The one-dimensional soft-Coulomb model of [H–He–H–H]⁺

Four electrons on a continuous line repel by w(r) = 1/√(r² + 1), in atomic units. Fixed nuclei of charges 1, 2, 1 and 1 at x = −2.25, −0.75, 0.75 and 2.25 attract each with v(x) = −1/√((x + 2.25)² + 1) − 2/√((x + 0.75)² + 1) − 1/√((x − 0.75)² + 1) − 1/√((x − 2.25)² + 1). E is the lowest singlet. Nuclear repulsion is not included.

Bounds, including those on v and orbital energies, are rounded outwards (lower ones down, upper ones up). Gaps come from the printed numbers.

Cutting the line at ±10 with Neumann conditions can only lower E, and v ≥ −0.517 outside. With one, two, three or four electrons out there, their repulsion dropped and the rest bounded as below, the energy is at least −6.779 − 0.517 = −7.296, −5.336 − 2 × 0.517 = −6.370, −3.017 − 3 × 0.517 = −4.568 or −4 × 0.517 = −2.068. So a lower bound for |x| < 10 holds on the whole line, up to −7.296.

At the nuclei, v(−2.25) = −1 − 2/√3.25 − 1/√10 − 1/√21.25 = −2.643, v(−0.75) = −1/√3.25 − 2 − 1/√3.25 − 1/√10 = −3.426, v(0.75) = −1/√10 − 2/√3.25 − 1 − 1/√3.25 = −2.980 and v(2.25) = −1/√21.25 − 2/√10 − 1/√3.25 − 1 = −2.404. Inside the cuts, orbitals 1 to 4 have energies of at least −3.017, −2.410, −1.918, −1.462. Dropping w gives E ≥ −2 × 3.017 − 2 × 2.410 = −10.854.

A preliminary trial state gives E ≤ −7.7. Bazley's inequality w ≥ P[P(w + c)⁻¹P]⁻¹P − c holds for any projection P and shift c > 0. If P keeps the orbital products with energy under the cutoff −7.7 + 6c, all others stay at or above −7.7, and a finite matrix gives the bound. Projected singly, the pairs in the orbitals (1,1,2,2), even or odd under exchange, would trade means for harmonic means:
pair | number | ⟨w⟩ | 1/⟨1/(w + 0.1)⟩ − 0.1
(1,1) even | 1 | 0.735 | 0.673
(1,2) odd | 3 | 0.580 − 0.112 ≈ 0.468 | 0.426
(1,2) even | 1 | 0.580 + 0.112 ≈ 0.692 | 0.618
(2,2) even | 1 | 0.573 | 0.462
First order is about −10.854 + 0.735 + 3 × 0.468 + 0.692 + 0.573 ≈ −7.450. The cutoff −7.1 keeps 128 singlets and gives −7.717. The best trial state's main configurations in the first eight orbitals have these uncertified weights.
orbitals | energy | in that matrix's lowest state | in the best trial state
(1,1,2,2) | −2 × 3.017 − 2 × 2.410 = −10.854 | 0.7382 | 0.7339
(1,1,2,4) | −2 × 3.017 − 2.410 − 1.462 = −9.906 | 0.1454 | 0.1470
(1,2,2,3) | −3.017 − 2 × 2.410 − 1.918 = −9.755 | 0.0639 | 0.0649
(1,1,3,3) | −2 × 3.017 − 2 × 1.918 = −9.870 | 0.0212 | 0.0214
(1,1,2,3) | −2 × 3.017 − 2.410 − 1.918 = −10.362 | 0.0198 | 0.0199
(1,1,4,4) | −2 × 3.017 − 2 × 1.462 = −8.958 | 0.0018 | 0.0019
(1,2,3,4) | −3.017 − 2.410 − 1.918 − 1.462 = −8.807 | 0.0017 | 0.0018
all others | – | 0.0080 | 0.0092

Rayleigh–Ritz with walls at ±10 gives upper bounds, and gaps are relative to w's effect, 3.15.
c | cutoff | Neumann states | lower | upper | gap | time
0.1 | −7.1 | 128 | −7.717 | −7.705 | 0.38% | 0.11 s
0.3 | −5.9 | 367 | −7.7104 | −7.7064 | 0.13% | 0.21 s
0.5 | −4.7 | 885 | −7.7084 | −7.7067 | 0.054% | 0.64 s
So −7.7084 ≤ E ≤ −7.7067. Removing electrons in turn (the least spin is lowest, by Lieb–Mattis) leaves [H–He–H–H]²⁺ in [−6.77781, −6.77740], costing 0.92889 to 0.93100, then [H–He–H–H]³⁺ in [−5.33532, −5.33531], costing 1.44208 to 1.44250, then [H–He–H–H]⁴⁺ in [−3.01694, −3.01693], costing 2.31837 to 2.31839.

Moving the four nuclei gives:
spacings | nuclear repulsion | that plus E
0.5, 0.5, 0.5 | 5w(0.5) + 3w(1) + w(1.5) = 7.1482 | [−2.1543, −2.1510]
1, 1, 1 | 5w(1) + 3w(2) + w(3) = 5.1934 | [−3.3280, −3.3256]
1.5, 1.5, 1.5 | 5w(1.5) + 3w(3) + w(4.5) = 3.93911 | [−3.7693, −3.7675]
2, 2, 2 | 5w(2) + 3w(4) + w(6) = 3.1281 | [−3.8789, −3.8759]
3, 3, 3 | 5w(3) + 3w(6) + w(9) = 2.1848 | [−3.8084, −3.8047]
So along this path the total has a local minimum between (1.5, 1.5, 1.5) and (3, 3, 3).